Nucleation of superconductivity in a film in a uniform magnetic field

The linearized Ginzburg–Landau operator H = −∂²/∂x² + (−i∂/∂y − A(x))² + V(x) acts in the continuum strip, with ∂ψ/∂x = ½ψ at x = 0 and ∂ψ/∂x = 0 at x = 2.5. The field B = A′ is 1 for 0 < x < 2 and 1 for 2 < x < 2.5, and A(0) = 0. V is 0.5 for 2 < x < 2.5, and otherwise 0. Enclose E, the bottom of the spectrum.

Bounds are rounded outwards (lower ones down, upper ones up), and the least values of G and the parabolas' minima are rounded down. Gaps come from the printed numbers.

Here A = x and x in turn. For ψ = e^(iky)f(x), the potential for f is (A − k)² + V, with lowest level E(k).

From above, take f = 4 + 3x − x² on 0 < x < 2.5.
x | ∫f² | ∫f′² | ∫Af² | ∫A²f²
0 to 2 | 976/15 | 14/3 | 1084/15 | 10432/105
2 to 2.5 | 3859/240 | 7/6 | 23041/640 | ≈80.9397
The best k is ⟨A⟩ ≈ 1.33424, with energy 0.0719 + 2.2218 − 1.7802 + 0.1977 (the last from V and the boundary), so E ≤ 0.712.

At k = 1.4, for any continuous F, expanding ∫(f′ + Ff)² ≥ 0 bounds E(k) by the least of G = F′ − F² + (A − 1.4)² + V.
x | F | G | least
0 to 0.25 | −0.5 − 0.4x | 1.31 − 3.2x + 0.84x² | 0.562
0.25 to 0.5 | −0.62 + 0.08x | 1.6556 − 2.7008x + 0.9936x² | 0.553
0.5 to 0.75 | −0.78 + 0.4x | 1.7516 − 2.176x + 0.84x² | 0.592
0.75 to 1 | −0.87 + 0.52x | 1.7231 − 1.8952x + 0.7296x² | 0.557
1 to 1.25 | −0.95 + 0.6x | 1.6575 − 1.66x + 0.64x² | 0.582
1.25 to 1.5 | −0.95 + 0.6x | 1.6575 − 1.66x + 0.64x² | 0.581
1.5 to 1.75 | −0.89 + 0.56x | 1.7279 − 1.8032x + 0.6864x² | 0.567
1.75 to 2 | −0.68 + 0.44x | 1.9376 − 2.2016x + 0.8064x² | 0.554
2 to 2.25 | 0.68 − 0.24x | 1.7576 − 2.4736x + 0.9424x² | 0.580
2.25 to 2.5 | 1.58 − 0.64x | −0.6764 − 0.7776x + 0.5904x² | 0.562
The boundary terms have the right sign, as F(0) = −0.5 ≥ −0.5 and F(2.5) = −0.02 ≤ 0, so E(1.4) ≥ 0.553, against an uncertified estimate of 0.689.

A ranges from 0 to 2.5, and beyond those k the potential only rises. In between, E(k) − k² is a minimum of functions linear in k, so it's concave and lies above its chords. Fine step potentials bound E(k) at each node:
k | E(k) ≥ | parabola below E back to the last node (rounded) | its minimum
0 | 1.452 | – | –
0.9 | 0.769 | k² − 1.6589k + 1.4520 | 0.764 at 0.83
1.2 | 0.705 | k² − 2.3133k + 2.0410 | 0.703 at 1.16
1.3 | 0.694 | k² − 2.6100k + 2.3970 | 0.694 at 1.3
1.41 | 0.689 | k² − 2.7555k + 2.5861 | 0.687 at 1.38
1.5 | 0.689 | k² − 2.9100k + 2.8040 | 0.686 at 1.455
1.7 | 0.711 | k² − 3.0900k + 3.0740 | 0.686 at 1.55
2.5 | 1.241 | k² − 3.5375k + 3.8348 | 0.706 at 1.77
The weakest stretch, 1.41 to 1.5, gives E ≥ 0.686.

Finite elements at k = 1.446 give E ≤ 0.688718. Adding nodes where the bound is weakest, with each E(k) bounded to five places:
nodes | weakest k | lower | gap/max abs(B) | seconds
2 | 1.29 | −0.22 | 0.91 | 0.05
4 | 0.94 | 0.56 | 0.13 | 0.08
7 | 1.19 | 0.6834 | 0.0053 | 0.1
11 | 1.47 | 0.68840 | 3.2e-4 | 0.2
14 | 1.46 | 0.688619 | 9.9e-5 | 0.2
With 14 nodes, the parabolas stay above the unrounded upper bound outside [1.41, 1.47], so any minimizing k lies there.

At k = 1.446, ⟨x⟩ ≈ 1.45, ⟨(A − k)²⟩ ≈ 0.395 and E″ ≈ 0.62, and the regions hold 0.7723 and 0.2277 of the state (uncertified). The commutator bound H ≥ B + V ≥ 1 is false here, as it omits a boundary term.